Using the spin of an open shell in a 2-RDM bound: 5 electrons in 5 orbitals of AlSe at 5.15 Å

AlSe, with its nuclei 5.15 Å apart along z. We keep 5 electrons in 5 localized ROHF/def2-SVP orbitals of the doublet, and freeze the other 42. Filled in the mean field: 1 = s(Al), 2 = py(Se). Half filled: 3 = pz(Al). Empty: 4 = py(Al), 5 = pz(Se).

H = Σ h_pq E_pq + ½ Σ (pq|rs)(E_pq E_rs − δ_qr E_ps), where E_pq = a_p†a_q + b_p†b_q, and a and b annihilate up and down electrons. Our bounds are for this finite model, defined by these rounded integrals, with h_pq = h_qp, (pq|rs) = (qp|rs) = (rs|pq) and all others zero. All energies are in millihartree.
h11 = −1221, h22 = −1098, h33 = −980, h44 = −970, h55 = −1099, h13 = −31, h15 = −12, h35 = 37
(11|11) = 349, (11|22) = 102, (11|33) = 286, (11|44) = 314, (11|55) = 122, (22|22) = 426, (22|33) = 125, (22|44) = 99, (22|55) = 359, (33|33) = 267, (33|44) = 254, (33|55) = 145, (44|44) = 312, (44|55) = 116, (55|55) = 386
(13|13) = 58, (14|14) = 68, (15|15) = 6, (23|23) = 2, (25|25) = 23, (34|34) = 15, (35|35) = 32, (45|45) = 1
(11|13) = −3, (11|15) = 7, (11|24) = 1, (11|35) = 53, (22|13) = 17, (22|15) = −2, (22|24) = −3, (22|35) = −66, (33|15) = 5, (33|24) = 1, (33|35) = 38, (44|13) = −3, (44|15) = 6, (44|24) = 1, (44|35) = 44, (55|13) = 18, (55|15) = −1, (55|24) = −2, (55|35) = −68
(13|15) = 17, (13|35) = −5, (14|25) = −1, (14|34) = −1, (14|45) = 2, (15|35) = 2, (23|25) = −6, (24|35) = 1, (34|45) = 5

How cheaply can we narrow the window on the energy E of the lowest doublet, and how much comes from its spin alone? The variational 2-RDM (two-electron reduced density matrix) lower bound, or bootstrap, is a semidefinite program. Its unknowns are the one- and two-body moments (expectation values), and it minimizes ⟨H⟩ under conditions that the true state meets. The moments that it finds, the minimizer, need not be those of any state. They can be taken real, and averaged over spin rotations and the changes of orbitals' signs that leave H unchanged. For an open shell, averaging over rotations makes the program smaller but the bound weaker. We start with the sum rules ⟨N⟩ = 5, ⟨E_pq N⟩ = 5⟨E_pq⟩ and ⟨S²⟩ = ¾, and with ⟨O†O⟩ ≥ 0 for every O that removes two electrons (the P condition), adds two (Q) or moves one (G). Our plan from the start is to take the state with Sz = S in place of the average over rotations. In the first step we compare that with some cheap conditions, and then we set a target for the gap. At each later step we try further conditions, going on to larger ones, up to a limit, if none gains much. We shortlist them by their results, and from that list keep the cheapest that meets the target, or else the cheapest that gains at least three quarters as much as the best.

For orbital 1, say, α1 = a1†a1, β1 = b1†b1, α1′ = 1 − α1, n1 = E11, q1 = n1 − 1, S1 is its spin, and z1 and s1 project on zero and single occupation. A configuration lists the number of electrons in each orbital. The upper bound comes from a truncated configuration-interaction (CI) trial state, here CI in the configurations 21101, 21200, 21002 and 01121, at −3751.12. Its main configurations, with their weights rounded down, are 21101 83.8%, 21200 11.8%, 21002 2.6%, 01121 1.6%. We build several such states with the help of full CI, which is affordable here, and pick one with a small error. Full CI also guides the search, by showing how much is left to gain. Numbers are computed in floating point unless they are called proved. Proved bounds are rounded outwards. Unproved energies and gains can be off by 1 in their last digit, as we round them so that they add up. Working uses the printed numbers, an expectation value given without working uses the unrounded moments, and a 0 may be a small number rounded.

Step 1. P, Q and G give −3767.47, which leaves a gap of 16.35. We show a few of the moments, rounded, in units of 10⁻³. We mostly pick ones that differ a lot from the trial state's, or that a test below depends on.
moment | meaning | trial state | minimizer
z1 | s(Al) empty | 16 | 44
S1·S3 | spin correlation of s(Al) and pz(Al) | 0 | 12
S2·S3 | spin correlation of py(Se) and pz(Al) | −457 | −43
S2·S4 | spin correlation of py(Se) and py(Al) | 0 | −244
S4·S5 | spin correlation of py(Al) and pz(Se) | 0 | −166
E31² | a pair from s(Al) to pz(Al) | 0 | −170
E31E51 | electrons from s(Al) to pz(Al) and from s(Al) to pz(Se) | 0 | −84
Against the trial state, the minimizer changes the terms of H that move no electrons by −3.5. Among the others, it saves most on moving a pair from s(Al) to pz(Al) (−9.9).

In this step we search separately for inequalities that involve the total spin, and reserve up to two numbered tests for them, even if other kinds of test promise more. To find the other numbered tests, we scan thousands of simple inequalities and equations at the minimizer, and pick a few that it breaks, favouring short ones with a large estimated gain.

(1) While py(Al) holds one electron, the other orbitals have spin 0 or 1, to make ½ in all. Then S4·S = ½(S² + S4² − (S − S4)²) is ¾ or −¼. So S4·S ≥ −¼ s4.
⟨S4·S⟩ = ⟨¾ s4 + S1·S4 + S2·S4 + S3·S4 + S4·S5⟩ = ¾(341) + 11 + (−244) + (−16) + (−166) ≈ −159
⟨¼ s4 + S4·S⟩ = ¼(341) + (−159) ≈ −74, which is impossible. The trial state gives 0.

(2) W = S1·S5 − 3 S1·S3 vanishes unless s(Al) has an unpaired electron. If only orbital 5 has one too, W ≥ −¾, and if only 3 has, W ≥ −¾. If both have, W is −½ in the quartet and ½ ± ½√13 in the doublets. So, rounding down, W ≥ −(11/8) s1.
⟨(11/8) s1 + S1·S5 − 3 S1·S3⟩ = (11/8)(2) + (−18) − 3(12) ≈ −51, which is impossible. The trial state gives 0.

(3) An odd number of electrons in pz(Al) leaves a net spin. With Y = q3 and T = 2 S1 − S3, Y + 2Tz is odd, so its square is at least 1, and averaging over rotations gives 3Y² + 4T² ≥ 3.
⟨Y²⟩ = ⟨1 − s3⟩ = 1000 − 475 = 525
⟨T²⟩ = ⟨3 s1 + ¾ s3 − 4 S1·S3⟩ = 3(2) + ¾(475) − 4(12) ≈ 314
⟨3Y² + 4T² − 3⟩ = 3(525) + 4(314) − 3000 = −169, which is impossible. The trial state gives 0.

Erdahl's T2 condition is ⟨O†O + OO†⟩ ≥ 0 for any sum O of products of a creator followed by two annihilators. The three-body terms cancel. T2′ extends T2 by letting each of its two squares add its own single annihilators, on any of the same orbitals, to O. Three sets in braces give the orbitals for each of O's three factors. Doublet or quartet limits O to that spin. We can ask that a few orbitals have a positive reduced density matrix, with only the electron numbers and spins that the other orbitals can complete. Its higher moments are new unknowns, shared with any other condition on those orbitals.
A condition's cost is its number of Lagrange multipliers: one for an equation or inequality, and r(r + 1)/2 for each spin block with r rows, which makes 1000 for P, Q and G. Its least eigenvalue is that of its matrix at the current minimizer, in the moments' units, with a row for each distinct product of operators. Its gain is the rise in the bound when we add it and solve again. A density matrix has a row for each allowed state. Higher moments are chosen to make the least eigenvalue as large as possible, even where kept conditions share them.
Instead of averaging over rotations, we can take the member |ψ⟩ of the multiplet with Sz = S. Its up and down moments are then separate unknowns, the sum rules say that N↑ − 3, N↓ − 2 and S₊ = Σ a_p†b_p annihilate it, and each block has one change in Sz instead of one spin.
To search for good orbitals for a type of condition, we estimate the gains of many choices, solve with up to three of the most promising, and list the best. Other candidates may just take the orbitals of a numbered test. In all we solve with 11 conditions, and list 9.
condition | cost | least eigenvalue | gain
(3) alone | 1 | – | 0.58
(1) alone | 1 | – | 0.06
(1) for every choice of orbitals | 5 | – | 0.07
density matrix of {1,4} | 15 | −5.2 | 1.19
density matrix of {1,3} | 15 | −5.9 | 0.79
density matrix of {1,3,5} | 103 | −3.6 | 2.09
T2′ on {1,5}†{1}{3,4,5} | 231 | −20 | 2.34
doublet T2 on {1,5}†{1,5}{3,4,5} | 253 | −20 | 2.37
P, Q and G for Sz = S | 2795 | – | 3.65
Taking Sz = S gains most in this table, but we put a low cap on the others' cost. Adding all of T1 instead, as defined below, would gain 13.00 at a cost of 875. As planned, we take Sz = S from now on, and the gap falls to 12.70. We set a target of 4.

Step 2. The unit is now 10⁻⁴.
moment | meaning | trial state | minimizer
q3 | excess electrons in pz(Al) | 917 | −3425
q3n4 | excess electrons in pz(Al) times electrons in py(Al) | 0 | −2966
α3 − β3 | spin density of pz(Al) | −2831 | −536
α5 − β5 | spin density of pz(Se) | 6095 | 4915
E31² | a pair from s(Al) to pz(Al) | 0 | −1866

T1 is like T2, but for products of three annihilators. The negative eigenvalues of the whole T1 matrix, over spin orbitals, add up to −4524 in those units, with most weight on products of the orbitals 134 (30%), 145 (7%), 144 (7%) and 124 (7%). Those of T2 add up to −8151, led by 1†13 (9%), 1†15 (8%), 1†14 (8%) and 5†14 (8%).

(4) X = β3 + β4 − α1′ takes integer values, so X(X − 1) ≥ 0.
⟨½X(X − 1)⟩ = ⟨α1′ − α1′β3 − α1′β4 + β3β4⟩ = 589 − 419 − 521 + 21 = −330, which is impossible. The trial state gives 0.

(5) In a doublet, the spins of pz(Al) and py(Al) are correlated equally along every axis, since 3 S3z S4z − S3·S4 has spin 2, which can't couple ½ to ½.
⟨3 S3z S4z − S3·S4⟩ = ⟨½ α3α4 − ½ β3α4 − ½ α3β4 + a3†b4†b3a4 + ½ β3β4⟩ = ½(292) − ½(393) − ½(473) + (−190) + ½(21) = −466.5, which is impossible.

Spin-resolved P, Q and G count only the part of O|ψ⟩ whose spin equals its Sz = M ≥ 0. With O′ = [S₊, O] and O″ = [S₊, O′], its squared norm is ⟨O†O⟩ − ⟨O′†O′⟩/(2M + 2) + ⟨O″†O″⟩/(2(2M + 2)(2M + 3)). The quadrupole sum rules say that all two-body operators of spin 2 have zero expectation in a doublet.
We solve with 10 conditions, and list 9.
condition | cost | least eigenvalue | gain
density matrix of {1,4} | 26 | – | 1.83
(4) for every choice of orbitals | 30 | – | 0.60
T1 on {1}{3,4}{3,4} | 32 | −343 | 2.48
T2 on {1}†{1}{3,4} | 48 | −199 | 1.73
quadrupole sum rules | 55 | – | 1.19
T2′ on {1}†{1}{3,4} | 162 | −207 | 1.82
spin-resolved P | 380 | −416 | 0.04
spin-resolved Q | 380 | −35 | 0.13
spin-resolved G | 1600 | −272 | 0.86
We keep T1 on {1}{3,4}{3,4}, and the gap falls to 10.22.

Step 3.
moment | meaning | trial state | minimizer
z1 | s(Al) empty | 163 | 487
q3n4 | excess electrons in pz(Al) times electrons in py(Al) | 0 | −2274
α3 − β3 | spin density of pz(Al) | −2831 | −796
α5 − β5 | spin density of pz(Se) | 6095 | 5103
S2·S4 | spin correlation of py(Se) and py(Al) | 0 | −1758

The negative eigenvalues of T1 add up to −3957, led by 134 (21%), 145 (17%), 133 (7%) and 124 (7%). Those of T2 add up to −9126, led by 5†14 (7%), 1†13 (6%), 2†14 (5%) and 1†15 (5%).

(6) This tests the amplitude for moving an electron from pz(Al) to pz(Se) with the T1 operators u = b1a3b4, v = b1b3a4 and w = b1b4a5, writing (u,v) for ⟨u†v + vu†⟩.
(u,u) = ⟨β1α3β4 + β1′α3′β4′⟩ = ⟨β1′ − β1′α3 − β1′β4 + α3β4⟩ = 575 − 481 − 267 + 285 = 112
(v,v) = ⟨β1β3α4 + β1′β3′α4′⟩ = ⟨β1′ − β1′β3 − β1′α4 + β3α4⟩ = 575 − 260 − 548 + 247 = 14
(w,w) = ⟨β1β4α5 + β1′β4′α5′⟩ = ⟨β1′ − β1′β4 − β1′α5 + β4α5⟩ = 575 − 267 − 308 + 1910 = 1910
(u,v) = ⟨−a3†b4†b3a4⟩ = 40
(u,w) = ⟨a5†a3β1′ − a5†a3β4⟩ = 125 − (−611) = 736
(v,w) = ⟨a5†b4†b3a4⟩ = −289
For O = 3u − 2v − w, (O,O) = 9(112) + 4(14) + 1910 − 12(40) − 6(736) + 4(−289) = −3078, which is impossible. The trial state gives 0.

(7) The spin of py(Al) can couple to s(Al) only while that holds one electron, and S1·S4 is −¾ in a singlet and ¼ in a triplet. So S1·S4 ≤ ¼ s1.
⟨¼ s1 − S1·S4⟩ = ¼(92) − 68 = −45, which is impossible. The trial state gives 0.

We solve with 14 conditions, and list 12.
condition | cost | least eigenvalue | gain
(6) alone | 1 | – | 1.41
(7) alone | 1 | – | 0.28
(7) for every choice of orbitals | 20 | – | 0.32
density matrix of {1,4} | 26 | – | 0.50
T2 on {3,5}†{2}{5} | 48 | −278 | 0.87
quadrupole sum rules | 55 | – | 0.29
T1 on {1}{3,4}{3,4,5} | 144 | −290 | 6.57
T2′ on {3,5}†{2}{5} | 162 | −278 | 0.87
density matrices of all pairs | 260 | – | 1.06
spin-resolved Q | 380 | −43 | 0.04
spin-resolved P | 380 | −257 | 0.12
spin-resolved G | 1600 | −243 | 1.38
The last addition has raised the gain of spin-resolved G from 0.86 to 1.38. We keep T1 on {1}{3,4}{3,4,5}, and the gap falls to 3.65.

That meets the target. All three spin-resolved conditions and the quadrupole sum rules, in place of our additions, would leave 10.75. Leaving out each addition in turn would lose 0.00 and 6.57. So T1 on {1}{3,4}{3,4}, the costliest that the target can spare, could now be dropped, which would save 32 and leave a gap of 3.65. For comparison, P, Q and G for Sz = S would leave 2.72 with all of T1 at a cost of 2660, or 4.92 with all of T2′ at a cost of 36960.

For the conditions that we kept, the Lagrange multipliers write H as a constant plus terms with nonnegative expectation values (a sum-of-squares certificate, too long to print). Rounding them and the trial state, checking in exact arithmetic and rounding the result outwards proves −3754.78 ≤ E ≤ −3751.12.
Evaluating the certificate in the trial state shows where the remaining gap is, rounded so as to add up: 0.87 in P, 1.68 in Q, 0.98 in G and 0.12 in T1 on {1}{3,4}{3,4,5}. The other condition has under 0.01. Full CI gives −3753.77, so 2.65 of the gap is the trial state's own error.